Handy–Bessis bounds for the double well 0.25x⁸ + 0.5x⁶ − 8x²

A particle on the whole line has H = p² + V, with V = 0.25x⁸ + 0.5x⁶ − 8x² and ħ = 2m = 1. V has local minima of −9.11 at x ≈ ±1.27; a local maximum of 0 at x = 0. Bound the lowest level, E₀.

Bounds, including derived ones, are rounded outwards (lower ones down, upper ones up). Widths come from the printed numbers.

The lowest state has no node, so μₜ = ∫xᵗψ dx are the moments of a positive measure. For a test function h, (H − E)h = R with
  R = −h″ + (0.25x⁸ + 0.5x⁶ − 8x² − E)h.
At E = E₀, ∫Rψ dx = 0. Taking h = xᵗ for even t gives
  0.25μₜ₊₈ + 0.5μₜ₊₆ − 8μₜ₊₂ − Eμₜ − t(t − 1)μₜ₋₂ = 0
With μ₀ = 1, in terms of E, μ₂, μ₄ and μ₆,
  μ₈ = 4E + 32μ₂ − 2μ₆
  μ₁₀ = 8 − 8E − 64μ₂ + 4Eμ₂ + 32μ₄ + 4μ₆
  μ₁₂ = −16 + 16E + 176μ₂ − 8Eμ₂ − 64μ₄ + 4Eμ₄ + 24μ₆
  μ₁₄ = 32 + 96E + 672μ₂ + 16Eμ₂ + 248μ₄ − 8Eμ₄ − 112μ₆ + 4Eμ₆
  μ₁₆ = 192 − 448E + 16E² − 3392μ₂ + 224Eμ₂ + 528μ₄ + 16Eμ₄ + 576μ₆ − 16Eμ₆

Their Hankel matrix must be positive. For instance,
  μ₄μ₈ − μ₆² = 4Eμ₄ + 32μ₂μ₄ − 2μ₄μ₆ − μ₆² ≥ 0
  μ₆μ₁₀ − μ₈² = −16E² − 256Eμ₂ + 8μ₆ + 8Eμ₆ − 1024μ₂² + 64μ₂μ₆ + 4Eμ₂μ₆ + 32μ₄μ₆ ≥ 0
Where that fails, some h has R > 0, which the integral above forbids at E₀. At E = −4.3,
  h = x¹² − 20x¹⁰ + 140x⁸ − 370x⁶ + 110x⁴ + 583x² + 289
  h″ = 132x¹⁰ − 1800x⁸ + 7840x⁶ − 11100x⁴ + 1320x² + 1166
  R = 0.25x²⁰ − 4.5x¹⁸ + 25x¹⁶ − 30.5x¹⁴ + 6.8x¹² − 1137.25x¹⁰ + 5725.75x⁸ − 10166.5x⁶ + 6909x⁴ − 1125.1x² + 76.7
R is positive, with minimum 6.5 at x ≈ ±1.25. As h > 0 too, the local energy E + R/h exceeds E, and E₀ > −4.3 (Barta).
At E = −3,
  h = x¹⁰ − 10x⁸ + 27x⁶ + 8x⁴ − 67x² − 40
  h″ = 90x⁸ − 560x⁶ + 810x⁴ + 96x² − 134
  R = 0.25x¹⁸ − 2x¹⁶ + 1.75x¹⁴ + 7.5x¹² + 70.25x¹⁰ − 379.5x⁸ + 557x⁶ − 250x⁴ + 23x² + 14
R is positive, with minimum 6.5 at x ≈ ±1.47. Here h changes sign at x ≈ ±1.80. Kept only where h < 0, so that hR < 0, the test function is a trial state of energy below E, so E₀ < −3.
The table has the best bounds found as more moments are used, each with an exactly checked h. Diagonalization guides the search for E. The interval's width is relative to the first excitation energy, E₁ − E₀ ≈ 0.410.

moments up to | largest parity block | E₀ | width | seconds
x⁸ | 3 | ≥ −9.15 | — | 0.02
x¹⁰ | 3 | ≥ −9.15 | — | 0.02
x¹² | 4 | ≥ −8.82 | — | 0.02
x¹⁴ | 4 | [−5.46, 0.89] | 15 | 0.02
x¹⁶ | 5 | [−5.29, −1.90] | 8.3 | 0.02
x²⁰ | 6 | [−4.13, −3.32] | 2.0 | 0.03
x²⁴ | 7 | [−3.96, −3.774] | 0.45 | 0.05
x²⁸ | 8 | [−3.819, −3.776] | 0.10 | 0.05
x³² | 9 | [−3.818, −3.8097] | 0.020 | 0.05
x⁴⁰ | 11 | [−3.81195, −3.81180] | 3.7×10⁻⁴ | 0.08

Any positive factor may multiply both the measure and the test function, which changes the recursion. With moments up to x²⁴, and factors scaled to the diagonalized state's size:

factor | E₀ | width
exp(−0.1x²) | [−3.91, −3.76] | 0.37
exp(−0.2x²) | [−3.88, −3.74] | 0.34
exp(−0.6x²) | [−3.833, −3.69] | 0.35
exp(−0.03x⁴) | [−3.87, −3.777] | 0.23
exp(−0.08x⁴) | [−3.827, −3.782] | 0.11
exp(−0.2x⁴) | [−3.8142, −3.8109] | 0.0080

With the factor exp(−0.2x⁴),
  R = −h″ + 1.6x³h′ + (0.25x⁸ − 0.14x⁶ − 5.6x² − E)h
  0.25μₜ₊₈ − 0.14μₜ₊₆ + 0.8(2t − 7)μₜ₊₂ − Eμₜ − t(t − 1)μₜ₋₂ = 0
At E = −3.83,
  h = x¹⁰ − 5x⁸ − 7x⁶ + 9.6x⁴ + 174x² + 91
  h′ = 10x⁹ − 40x⁷ − 42x⁵ + 38.4x³ + 348x
  h″ = 90x⁸ − 280x⁶ − 210x⁴ + 115.2x² + 348
  R = 0.25x¹⁸ − 1.39x¹⁶ − 1.05x¹⁴ + 13.78x¹² + 9.986x¹⁰ − 138.76x⁸ + 248.13x⁶ − 170.832x⁴ + 41.62x² + 0.53
R is positive, with minimum 0.53 at x = 0. Also h > 0, so E₀ > −3.83.
At E = −3.78,
  h = x¹² − 15x¹⁰ + 60x⁸ + 10x⁶ − 30x⁴ − 1220x² − 624
  h′ = 12x¹¹ − 150x⁹ + 480x⁷ + 60x⁵ − 120x³ − 2440x
  h″ = 132x¹⁰ − 1350x⁸ + 3360x⁶ + 300x⁴ − 360x² − 2440
  R = 0.25x²⁰ − 3.89x¹⁸ + 17.1x¹⁶ + 7.7x¹⁴ − 161.12x¹² − 57.5x¹⁰ + 1631.6x⁸ − 3258.84x⁶ + 2514.6x⁴ − 757.2x² + 81.28
R is positive, with minimum 4.0 at x ≈ ±1.10. Here h changes sign at x ≈ ±2.23, so E₀ < −3.78.

moments up to | E₀ with this factor | width | seconds
x⁸ | ≥ −8.36 | — | 0.02
x¹⁰ | [−4.91, 0.39] | 13 | 0.03
x¹² | [−4.91, −2.80] | 5.1 | 0.03
x¹⁴ | [−4.82, −3.66] | 2.8 | 0.03
x¹⁶ | [−3.99, −3.66] | 0.80 | 0.03
x²⁰ | [−3.825, −3.787] | 0.093 | 0.04
x²⁴ | [−3.8142, −3.8109] | 0.0080 | 0.06
x²⁸ | [−3.81197, −3.81164] | 8.0×10⁻⁴ | 0.06
x³² | [−3.811903, −3.811875] | 6.8×10⁻⁵ | 0.05
x⁴⁰ | [−3.81188135, −3.811881146] | 5.0×10⁻⁷ | 0.08

E₀ is concave in the coefficient of x² in V, with slope ⟨x²⟩. The same method gives E₀ ≥ −3.91977826 at −8.1 and E₀ ≥ −3.70529368 at −7.9. The chords to E₀ ≤ −3.811881146 at −8 put ⟨x²⟩ in [1.065, 1.079], and diagonalization gives 1.072.

Let E* be the lowest level for odd states. With test functions x exp(−0.2x⁴) h,
  R = −h″ + (1.6x³ − 2x⁻¹)h′ + (0.25x⁸ − 0.14x⁶ − 4x² − E)h
  0.25μₜ₊₈ − 0.14μₜ₊₆ + 0.8(2t − 5)μₜ₊₂ − Eμₜ − t(t + 1)μₜ₋₂ = 0
  μ₈ = 4E + 16μ₂ + 0.56μ₆
  μ₁₀ = (15000 + 1400E + 5600μ₂ + 2500Eμ₂ + 2000μ₄ + 196μ₆)/625
  μ₁₂ = (210000 + 19600E + 1328400μ₂ + 35000Eμ₂ + 28000μ₄ + 62500Eμ₄ − 147256μ₆)/15625
At E = −3.47,
  h = x⁸ − 7x⁶ + 40.4x² + 84
  h′ = 8x⁷ − 42x⁵ + 80.8x
  h″ = 56x⁶ − 210x⁴ + 80.8
  R = 0.25x¹⁶ − 1.89x¹⁴ + 0.98x¹² + 18.9x¹⁰ − 20.386x⁸ − 108.05x⁶ + 261.68x⁴ − 195.812x² + 49.08
R is positive, with minimum 1.2 at x ≈ ±0.796. Also h > 0, so E* > −3.47.
At E = −3.3,
  h = x¹⁰ − 20x⁸ + 120x⁶ + 100x⁴ − 964x² − 1740
  h′ = 10x⁹ − 160x⁷ + 720x⁵ + 400x³ − 1928x
  h″ = 90x⁸ − 1120x⁶ + 3600x⁴ + 1200x² − 1928
  R = 0.25x¹⁸ − 5.14x¹⁶ + 32.8x¹⁴ + 20.2x¹² − 427.7x¹⁰ + 195.96x⁸ + 2319.6x⁶ − 3938.8x⁴ + 1778.8x² + 42
R is positive, with minimum 7.2 at x ≈ ±1.06. Here h changes sign at x ≈ ±2.06, so E* < −3.3.
Moments up to x⁴⁰ put E* in [−3.40235122, −3.402351114], and E* − E₀ in [0.409529926, 0.409530236].